Barta's bound for the XXZ model on a polyhedron of 12 triangles and 10 quadrilaterals

For 18 spins 1/2, H = Σ (−SᵢˣSⱼˣ − SᵢʸSⱼʸ + 0.5 SᵢᶻSⱼᶻ) over 38 bonds: the path 1–2–…–18, 1–3, 1–8, 1–14, 2–4, 2–15, 3–6, 4–16, 5–7, 5–9, 5–11, 6–8, 7–9, 8–13, 10–12, 10–13, 11–16, 12–18, 14–17, 14–18, 15–17, 16–18. Bound the lowest energy E with total Sᶻ = 0, and the step from E to the lowest energy with Sᶻ = 1.

Bounds are rounded outwards (lower ones down, upper ones up) unless marked “about”, and the stars' minima are rounded down. Errors and the step's range come from the printed bounds.

Every exchange element is −1/2, though the graph has odd loops, so E ≥ min Hψ/ψ for any ψ > 0 on the 48,620 configurations with 9 spins down. If a counts antiparallel bonds, ψ = 1 has Hψ/ψ = 4.75 − 0.75a. As a is at most 32 and averages 38×2×9×9/(18×17) = 342/17, −19.25 ≤ E ≤ −10.338.

Take ψ = tᵃ with t = 1.16. Exchanging an antiparallel bond's spins adds −½t^(the change in a) to the diagonal energy. The worst configuration at 13 of the 23 values of a:
a | configurations | down spins of the worst | Hψ/ψ
32 | 4 | {2,3,5,7,8,10,12,14,16} | −3.25 − ½(4t⁻² + 2t⁻³ + 10t⁻⁴ + 12t⁻⁵ + 4t⁻⁷) ≥ −11.703
29 | 8 | {2,3,5,7,8,10,12,14,17} | −2.5 − ½(t³ + 10t⁻² + 4t⁻³ + 6t⁻⁴ + 8t⁻⁵) ≥ −11.839
27 | 224 | {1,3,5,7,10,12,14,15,16} | −2 − ½(t³ + t + 3 + 3t⁻¹ + 9t⁻² + 6t⁻³ + 2t⁻⁴ + 2t⁻⁵) ≥ −12.449
26 | 644 | {1,4,6,7,10,12,14,15,16} | −1.75 − ½(4 + 12t⁻¹ + 10t⁻²) ≥ −12.639
25 | 1512 | {3,6,8,9,11,12,14,15,16} | −1.5 − ½(t² + 3t + 5 + 6t⁻¹ + 6t⁻² + 4t⁻³) ≥ −12.510
23 | 4616 | {1,4,7,8,10,11,14,15,16} | −1 − ½(t³ + 2t² + 4t + 6 + 6t⁻¹ + 4t⁻²) ≥ −12.519
21 | 6944 | {1,4,5,7,11,13,14,15,16} | −0.5 − ½(4t³ + 3t² + 2t + 8 + 3t⁻¹ + t⁻²) ≥ −12.465
19 | 5744 | {1,2,5,8,9,11,13,14,15} | −½(t⁵ + t⁴ + 3t³ + 4t² + 4t + 4 + t⁻¹ + t⁻²) ≥ −12.111
17 | 3304 | {2,3,5,6,10,11,12,13,15} | 0.5 − ½(t⁶ + t⁵ + t⁴ + 3t³ + 4t² + 4t + 2 + t⁻¹) ≥ −11.458
15 | 1256 | {2,4,5,7,9,10,11,12,15} | 1 − ½(2t⁵ + 3t⁴ + 3t³ + 5t² + t + t⁻¹) ≥ −10.533
13 | 352 | {1…5,9,10,11,12} | 1.5 − ½(t⁶ + 3t⁵ + 3t⁴ + 4t³ + 2t²) ≥ −10.053
11 | 64 | {2…7,9,10,11} | 2 − ½(t⁵ + 3t⁴ + 4t³ + 3t²) ≥ −6.907
6 | 4 | {1…9} | 3.25 − ½(4t⁷ + 2t⁶) ≥ −4.839
The other values of a give at least −12.601, so E ≥ −12.639. Raising t worsens the row a = 23, and lowering it a = 26. Numerically, those values of a hold 18% and 6.7% of the true state's weight.

For comparison, a star of d bonds with Sᶻ = m has its lowest level at −Δ/4 − ½√((d+1)²/4 + (Δ² − 1)m²) if |m| ≤ (d − 1)/2, where Δ = 0.5 is the zz coupling. Its polarized states, at Δd/4, lie higher. H is half the sum of the stars of 4 and 5 bonds around every site, with the minima −0.125 − ½√(2.5² − 0.75×0.5²) and −0.125 − 6/4, so E ≥ ½(−14×1.357 − 4×1.625) = −12.749.

The eigenvector certifies −11.60030 ≤ E ≤ −11.60029. Barta's and Rayleigh's bounds, each optimized, with parameters counted after symmetry and errors relative to that upper end:
  tᵃ (1 parameter, 0.2 s): −12.618 (8.8%) and −11.448 (1.3%)
  a factor per bond (7 parameters, 0.2 s): −12.522 (7.9%) and −11.489 (0.96%)
  + pairs at distance 2 (19 parameters, 0.8 s): −12.128 (4.5%) and −11.579 (0.18%)
  + all pairs (29 parameters, 0.9 s): −11.956 (3.1%) and −11.5928 (0.065%)
Rayleigh's best t is about 1.204, and at its unrounded value Barta's bound is about −13.3.

With 8 spins down, such functions give [−11.814, −11.3822]. So by them alone the step lies between −11.814 + 11.5928 = −0.2212 and −11.3822 + 11.956 = 0.5738, which doesn't even show its sign. That sector's eigenvector certifies [−11.39132, −11.39131], and the two eigenvectors narrow the difference to [0.20897, 0.20899].